Proving the ground-state spin of the complete graph on 6 sites as a site energy varies

The six sites have one orbital each, and the 15 bonds are 1–2–3–4–5–6, 1–3, 1–4, 1–5, 1–6, 2–4, 2–5, 2–6, 3–5, 3–6 and 4–6. The Hamiltonian is H = −t Σ hᵢⱼ + U Σ nᵢ↑nᵢ↓, where hᵢⱼ = Σσ (c†ᵢσ cⱼσ + h.c.) hops along a bond. Here t = 1 and U = 4, so energies are in units of t.

Let H(λ) be this Hamiltonian with the energy of sites 2, 3 and 4 lowered by λ. E(S) is the finite model's lowest energy with five electrons and total spin S. Which spin is lowest at each point of 0.5 ≤ λ ≤ 5?

Lower bounds are rounded down (after a tiny safety margin that can shift even round values), intervals where the spin is proved are rounded inwards, and those that contain a crossing outwards. Percentages come from the printed intervals.

Values on a grid prove nothing in between, but each E is a minimum of functions linear in λ, and so is concave. It therefore lies above the chord through any two lower bounds, between their points, and below the straight line ⟨H(λ)⟩ of any one trial state, whose slope is that state's occupation of the shifted sites, with a minus sign. The lower bounds below come from verified Cholesky factorizations (the numbers of multiplets are 210 for S = 1/2 and 84 for S = 3/2; 0.2 s in all), and the lines from the lowest state at each point, rounded upwards.

λ | E(1/2) ≥ | line above E(1/2) | E(3/2) ≥ | line above E(3/2) | other spins ≥
0.5 | −6.6469 | −5.0811 − 3.1314λ | −6.5450 | −4.899 − 3.2917λ | −2.5001
1.2 | −8.8634 | −5.0171 − 3.2051λ | −8.8662 | −4.8567 − 3.3411λ | −4.6001
2 | −11.4734 | −4.816 − 3.3286λ | −11.5638 | −4.7557 − 3.4039λ | −7.0001
3 | −14.9146 | −4.2002 − 3.5714λ | −15.0098 | −4.5435 − 3.4887λ | −10.0001
3.5 | −16.7387 | −3.6913 − 3.7278λ | −16.7650 | −4.4036 − 3.5317λ | −11.5001
3.6 | −17.1131 | −3.5751 − 3.7605λ | −17.1186 | −4.3733 − 3.5403λ | −11.8001
3.62 | −17.1884 | −3.5514 − 3.767λ | −17.1894 | −4.3672 − 3.542λ | −11.8601
5 | −22.6842 | −1.8061 − 4.1755λ | −22.1557 | −3.8911 − 3.6529λ | −16.0001

The lines above E(3/2) from λ = 2 and 3 meet at λ ≈ 2.50236, at a height of −13.2735. The nearest rival chord, under E(1/2), is at −13.2021 there and clears both ends too, so S = 3/2 on that whole interval. Between λ = 0.5 and 1.2, the chord under E(3/2) minus the line −5.0811 − 3.1314λ above E(1/2) goes from 0.1018 to −0.02742, which gives S = 1/2 from 0.5 up to 1.051. Between λ = 1.2 and 0.5, the chord under E(1/2) minus the line −4.8567 − 3.3411λ above E(3/2) goes from 0.00262 to −0.11965, which gives S = 3/2 from 1.2 down to 1.186. The points were chosen one at a time, each near the middle of a long stretch that was still open. Using every interval's chords and the lines from its two ends, they decide this much:

point added | proved | share of the range left open
0.5 and 5 | S = 1/2 on (0.5, 0.8) and (4.26, 5) | 77%
2 | S = 1/2 on (0.5, 0.97) and (4.19, 5); S = 3/2 on (1.52, 2.27) | 55%
3 | S = 1/2 on (0.5, 0.97) and (4.13, 5); S = 3/2 on (1.52, 3.23) | 32%
3.5 | S = 1/2 on (0.5, 0.97) and (3.7, 5); S = 3/2 on (1.52, 3.55) | 16%
1.2 | S = 1/2 on (0.5, 1.17) and (3.7, 5); S = 3/2 on (1.19, 3.55) | 3.8%
3.6 | S = 1/2 on (0.5, 1.173) and (3.636, 5); S = 3/2 on (1.186, 3.612) | 0.82%
3.62 | S = 1/2 on (0.5, 1.173) and (3.629, 5); S = 3/2 on (1.186, 3.621) | 0.47%

The doublet and the quartet cross somewhere in 1.173 ≤ λ ≤ 1.186. At λ = 1.2 their lines' slopes are −3.2051 and −3.3411, so raising λ favours the quartet. The quartet and the doublet cross somewhere in 3.621 ≤ λ ≤ 3.629. At λ = 3.62 their lines' slopes are −3.542 and −3.767, so raising λ favours the doublet.